Ground-space overlaps and the gap of a 5-state chain with a matrix-product ground state

On an infinite chain with the states |0⟩, |1⟩, |2⟩, |3⟩, |4⟩, Ω has amplitudes ⋯A(s₁)A(s₂)⋯, where
A(0) = [[0,1,0], [0,0,−1], [1,0,0]]
A(1) = [[1,0,0], [0,−1,0], [0,0,1]]
A(2) = [[0,0,2], [1,0,0], [0,1,0]]
A(3) = [[0,0,1], [−1,0,0], [0,−1,0]]
A(4) = [[0,1,0], [0,0,1], [−1,0,0]]
In H = Σhᵢ, each h projects 2 adjacent sites on the kernel of their density matrix in Ω. Bound the bulk gap Δ.

All bounds are rounded outwards (lower ones down, upper ones up). Percentages come from the printed bounds.

The entries of A(s₁)A(s₂) give the 2-site states that occur in Ω:
(1,1): |02⟩ − |03⟩ + |11⟩ + 2|20⟩ − 2|24⟩ + |30⟩ − |34⟩ + |42⟩ − |43⟩
(1,2): −|01⟩ + |10⟩ + |14⟩ + 2|22⟩ − 2|23⟩ + |32⟩ − |33⟩ − |41⟩
(1,3): −|00⟩ + |04⟩ + 2|12⟩ + |13⟩ + 2|21⟩ + |31⟩ − |40⟩ + |44⟩
(2,1): −|00⟩ + |04⟩ − |12⟩ + |13⟩ + |21⟩ − |31⟩ + |40⟩ − |44⟩
(2,2): −|02⟩ + |03⟩ + |11⟩ + |20⟩ + |24⟩ − |30⟩ − |34⟩ + |42⟩ − |43⟩
(2,3): −|01⟩ + |10⟩ − |14⟩ + 2|22⟩ + |23⟩ − 2|32⟩ − |33⟩ + |41⟩
(3,1): |01⟩ + |10⟩ − |14⟩ + |22⟩ − |23⟩ − |32⟩ + |33⟩ − |41⟩
(3,2): |00⟩ + |04⟩ + |12⟩ − |13⟩ − |21⟩ + |31⟩ − |40⟩ − |44⟩
(3,3): 2|02⟩ + |03⟩ + |11⟩ − |20⟩ + |24⟩ + |30⟩ − |34⟩ − 2|42⟩ − |43⟩
They span 9 of 25 dimensions. Products of length 2 span all 3×3 matrices and 3 sites have exactly 9 zero-energy states. So on any longer stretch those differ only by their end indices, and Ω is the infinite chain's only one.

Lower bounds. Let εₘ be the least nonzero level of m consecutive terms with open ends. Terms more than 1 apart commute, so their products are ≥ 0, and ‖h‖ ≤ 1. Squaring the block and adding its translates, as Knabe did, then gives Δ ≥ (mεₘ − 1)/(m − 1), which no length below makes positive. A semidefinite program also finds a γ for which H² − γH splits into positive m-term pieces and positive distant products, so Δ ≥ γ.
m | largest matrix | εₘ ≥ | unknowns in the program | γ | seconds
2 | 42 | 0.0923 | 51 | fails (≈ −0.43) | 0.04
3 | 209 | 0.1012 | 2301 | 0.0797 | 5

The transfer map E(X) = ΣA(s)XA(s)ᵀ is [[1,2,5], [2,1,2], [2,2,1]] on X₁₁,X₂₂,X₃₃ and [[−1,0,1], [2,−1,−2], [0,1,1]] on X₁₂,X₂₃,X₃₁ (likewise transposed). From (x + 1)(x² − 4x − 11)(x³ + x² + x − 1)² = 0 its top eigenvalue is λ = 2 + √15, with left eigenvector L = diag(1, 1, 1.436) and right R = diag(1, 0.6961, 0.6961). The next in modulus is −1.873, so the correlation length is 0.875.

Inner products of n-site ground states are entries of Eⁿ, here block by block:
E²: [[15,14,14], [8,9,14], [8,8,15]]; [[1,1,0], [−4,−1,2], [2,0,−1]]
E³: [[71,72,117], [54,53,72], [54,54,71]]; [[1,−1,−1], [2,3,0], [−2,−1,1]]
They fix δ = ‖G_XY G_YZ − G_XYZ‖, where G projects on the zero-energy states of adjacent stretches X, Y, Z. Following Fannes, Nachtergaele and Werner, cover the chain by blocks XY of m terms, s = |X| = |Z| sites apart. Each is at least εₘ(1 − G), and those projectors add up to an operator with gap at least 1 − 2δ. Averaging over the s placements gives Δ ≥ (s/m)εₘ(1 − 2δ):
2+1+2 sites: δ ≤ 0.763, no bound
2+2+2 sites: δ ≤ 0.229, Δ ≥ (2/3)·0.1012·0.542 ≥ 0.0365
Nachtergaele's martingale method instead sorts an excitation by the leftmost site Z at which it leaves the ground space. If YZ has n sites and m terms, X is infinite and δ√n < 1, then Δ ≥ εₘ(1 − δ√n)²/m:
∞+2+1 sites: δ ≤ 0.247, δ√3 ≤ 0.428, Δ ≥ 0.0923·0.572²/2 ≥ 0.0150
∞+3+1 sites: δ ≤ 0.0549, δ√4 ≤ 0.11, Δ ≥ 0.1012·0.89²/3 ≥ 0.0267

One site has density matrix [[0.179,0,0,0,−0.0907], [0,0.170,0,0,0], [0,0,0.302,−0.0384,0], [0,0,−0.0384,0.170,0], [−0.0907,0,0,0,0.179]]. A single mode Σₓe^(ikx)(Oₓ − ⟨O⟩)Ω is orthogonal to Ω, so Δ is at most its energy f/S, where f and S are the Fourier sums over all x of ⟨O₀†HOₓ⟩ and of the connected Cₓ = ⟨O₀†Oₓ⟩. Cₓ and S come from unrounded values. The 9 best distinct bounds from the |s⟩⟨t|, with k the best multiple of π/2 or π/3 for each O:
O | ⟨O⟩ | C₀, C₁, C₂ | f | k | S | Δ ≤
|1⟩⟨3| | 0 | 0.170, −0.0140, 0.0164 | 0.225 − 0.00605 cos k | π | 0.237 | 0.975
|2⟩⟨0| | 0 | 0.179, −0.00749, −0.0166 | 0.175 + 0.00482 cos k | 2π/3 | 0.213 | 0.811
|2⟩⟨1| | 0 | 0.170, 0.00844, 0.00160 | 0.156 + 0.0277 cos k | π | 0.156 | 0.823
|2⟩⟨3| | −0.0384 | 0.169, −0.0160, 0.00530 | 0.1599 + 0.01134 cos k | π | 0.2164 | 0.687
|2⟩⟨4| | 0 | 0.179, −0.0355, 0.0100 | 0.1747 − 0.008697 cos k | π | 0.2721 | 0.675
|3⟩⟨1| | 0 | 0.170, −0.0140, 0.0164 | 0.219 − 0.00242 cos k | π | 0.237 | 0.935
|4⟩⟨0| | −0.0907 | 0.170, −0.0157, 0.00620 | 0.203 − 0.0104 cos k | π | 0.221 | 0.966
|4⟩⟨2| | 0 | 0.302, −0.0355, 0.0100 | 0.3171 − 0.007383 cos k | π | 0.3956 | 0.821
|4⟩⟨3| | 0 | 0.170, 0.0290, −0.000951 | 0.196 − 0.00602 cos k | 0 | 0.224 | 0.849
Optimizing a plane wave of one tensor that replaces the A's on 1, 2, 3 sites (36, 180, 900 parameters, 6 s) gives Δ ≤ 0.143, 0.118, 0.117 at k = π.

So 0.0797 ≤ Δ ≤ 0.117, a width of 32% of the upper bound. Overlapping blocks reach 31% of the upper bound, and the martingale method 23%.